Boundary terms in a cluster bound for the Kondo lattice model on the three-leg ladder at n = 1/3

Spin-½ electrons move on an infinite one-dimensional lattice with sites A, B and C in each cell. Each site i also has a localized spin ½, labelled i′. Each cell's bonds, with the far end's cell offset in brackets, are of three types:
  α (legs): A–A(1), C–C(1), with t = 1
  β (legs): B–B(1), with t = 1
  γ (rungs): A–B, B–C, with t = 0.5
Coordination numbers are 3 for A and C, and 4 for B.

  H = −Σ_bonds t T_ij + Σ_sites J_K S_i·S_i′,

with T_ij = Σ_σ (c†_iσ c_jσ + h.c.), n_i = n_i↑ + n_i↓ and S_i the spin at i. Here J_K = −4. There are n = 1/3 electrons per site, or 1 per cell, and e is the ground-state energy per site.

Take the clusters I = A0 B0 A1 and II = A0 B0 B1, with sites numbered 1 to 3 in that order. Sites are named by position, so B1 is site B of cell 1. Which equalities between the means of equivalent operators raise their lower bound on e most, starting from equal weights?

Bounds are rounded outwards (lower ones down, upper ones up). Gaps and percentages come from the printed numbers.

Averaging a ground state over the lattice's symmetries keeps its energy and gives equivalent terms equal means. The equivalent sites are A ~ C. So if a cluster operator h has the same total coefficient, for each type of term, as one cell of H − μ Σ n_i, then 3e − μ = ⟨h⟩, which is at least the lowest level λ of h over all sectors of particle number and Sᶻ. Each bound has its own best μ, and a cluster's means refer to a mixture of the lowest states of h with the right density. Cluster I has the bonds α 13, γ 12. Cluster II has the bonds β 23, γ 12. Equal weights on all their symmetric copies give
  h on I = −2 T_13 − 0.5 T_12 − (8/3)(S_1·S_1′ + S_3·S_3′) − (4/3) S_2·S_2′ − μ[(2/3)(n_1 + n_3) + (1/3) n_2],
  h on II = −T_23 − 0.5 T_12 − (8/3) S_1·S_1′ − (4/3)(S_2·S_2′ + S_3·S_3′) − μ[(2/3) n_1 + (1/3)(n_2 + n_3)],
and, adding the two λ, e ≥ −1.3878 at μ ≈ −2.81. The largest sector has 56 states. Some of the means that should agree are (uncertified)
  S_1·S_1′ in I 0.123, S_3·S_3′ in I 0.113, S_1·S_1′ in II 0.011;
  S_2·S_2′ in I 0.014, S_2·S_2′ in II 0.128, S_3·S_3′ in II 0.111;
  T_12 in I 0.332, T_12 in II 0.308;
  n_1 in I 0.492, n_3 in I 0.452, n_1 in II 0.046;
  n_2 in I 0.056, n_2 in II 0.518, n_3 in II 0.447.

Upper bounds come from trial states. Uncorrelated sites, filled at random so as to minimize just the on-site terms, have energy −1/3. A Fermi sea among frozen local spins (a net spin of 0.22 per site) gives e ≤ −0.9356. Matrix-product states of bond dimension 16, 40 and 100 give e ≤ −0.9058, −0.9273 and −0.9395. A gap is the distance from a lower bound to −0.9395, relative to the energy −1/3 + 0.9395 ≈ 0.6062 gained over the uncorrelated sites.

If operators F and G are equivalent in the lattice, a multiple of F − G may be added to h, and the best one forces ⟨F⟩ = ⟨G⟩. For the five types of operator whose means disagree most, among simple ones on up to three orbitals, imposing just the most violated relation gives
  n_2 in II − n_2 in I, with mean 0.462: e ≥ −1.3215;
  n_1 in I − n_1 in II, with mean 0.446: e ≥ −1.2557;
  S_2·S_2′ in II − S_2·S_2′ in I, with mean 0.114: e ≥ −1.3436;
  n_2 S_1′·S_2′ in II − n_2 S_1′·S_2′ in I, with mean 0.114: e ≥ −1.3847;
  S_1′·S_2 in II − S_1′·S_2 in I, with mean 0.113: e ≥ −1.3844.
Each step below makes such trials and keeps the best, reoptimizing all coefficients. An arrow is a translation, and ~ another symmetry.
step | F | G | their sites | ⟨F⟩, ⟨G⟩ before | both after | lower bound | its rise as a share of the starting gap
1 | n_1 in I | n_1 in II | A0 → A0 | 0.492, 0.046 | 0.285 | −1.2557 | 29%
2 | n_2 in II | n_2 in I | B0 → B0 | 0.477, 0.117 | 0.328 | −1.2271 | 6.4%
3 | n_3 in I | n_1 in II | A1 → A0 | 0.390, 0.297 | 0.333 | −1.2223 | 1.1%

Every step only shifts weight between terms that h already had. Rounded to three decimals, the final certificate, at μ = −3, adds to h
  0.833(n_1 in I − n_1 in II) + 0.5(n_2 in II − n_2 in I) + 0.333(n_3 in I − n_1 in II).
With 0, 1, 2, … electrons the lowest levels are about 0.00, −0.334, −0.22, 0.60, 1.68, 6.04, 11.33 on I; 0.00, −0.333, −0.289, 0.26, 1.68, 3.92, 6.67 on II. The proved minima give e ≥ [−0.3336 − 0.3332 − 3]/3 ≥ −1.2223.

Optimizing the weights of H's terms imposes 9 relations and gives −1.2223. Whole families (on any orbitals, primed or not), with d_i = n_i↑ n_i↓, P_ij = c†_i↑ c†_i↓ c_j↓ c_j↑ + h.c., X_ij = Σ_σ (c†_iσ c_jσ + h.c.) n_i,−σ, Y_ij = Σ_σ (c†_iσ c_jσ + h.c.)(n_i,−σ − n_j,−σ)² and S_ij = ½ c†_i σ c_j + h.c. (σ being the Pauli matrices), add next to nothing to that. The trials were of d_i, T_ij, n_i n_j, S_i·S_j, P_ij, X_ij, Y_ij, n_i d_j, d_i d_j, S_k·S_ij, n_k S_i·S_j and d_k S_i·S_j, alone and in combination.

The gap 0.2828 of the best bound splits among the terms of H by the difference of their uncertified means:
term | coefficient per site | mean in the bound | in the best trial state | part of the gap
S_i·S_i′ on A and C | −8/3 | 0.0833 | 0.0740 | 0.0248
S_i·S_i′ on B | −4/3 | 0.0833 | 0.0686 | 0.0196
T_ij on α bonds | −2/3 | 0.6667 | 0.5369 | 0.0865
T_ij on β bonds | −1/3 | 0.6667 | 0.4962 | 0.0568
T_ij on γ bonds | −1/3 | 0.6667 | 0.3821 | 0.0949
These approximate parts add up to 0.2826.

Result: −1.2223 ≤ e ≤ −0.9395, a gap of 47%. The lower bound comes from step 3, as worked above.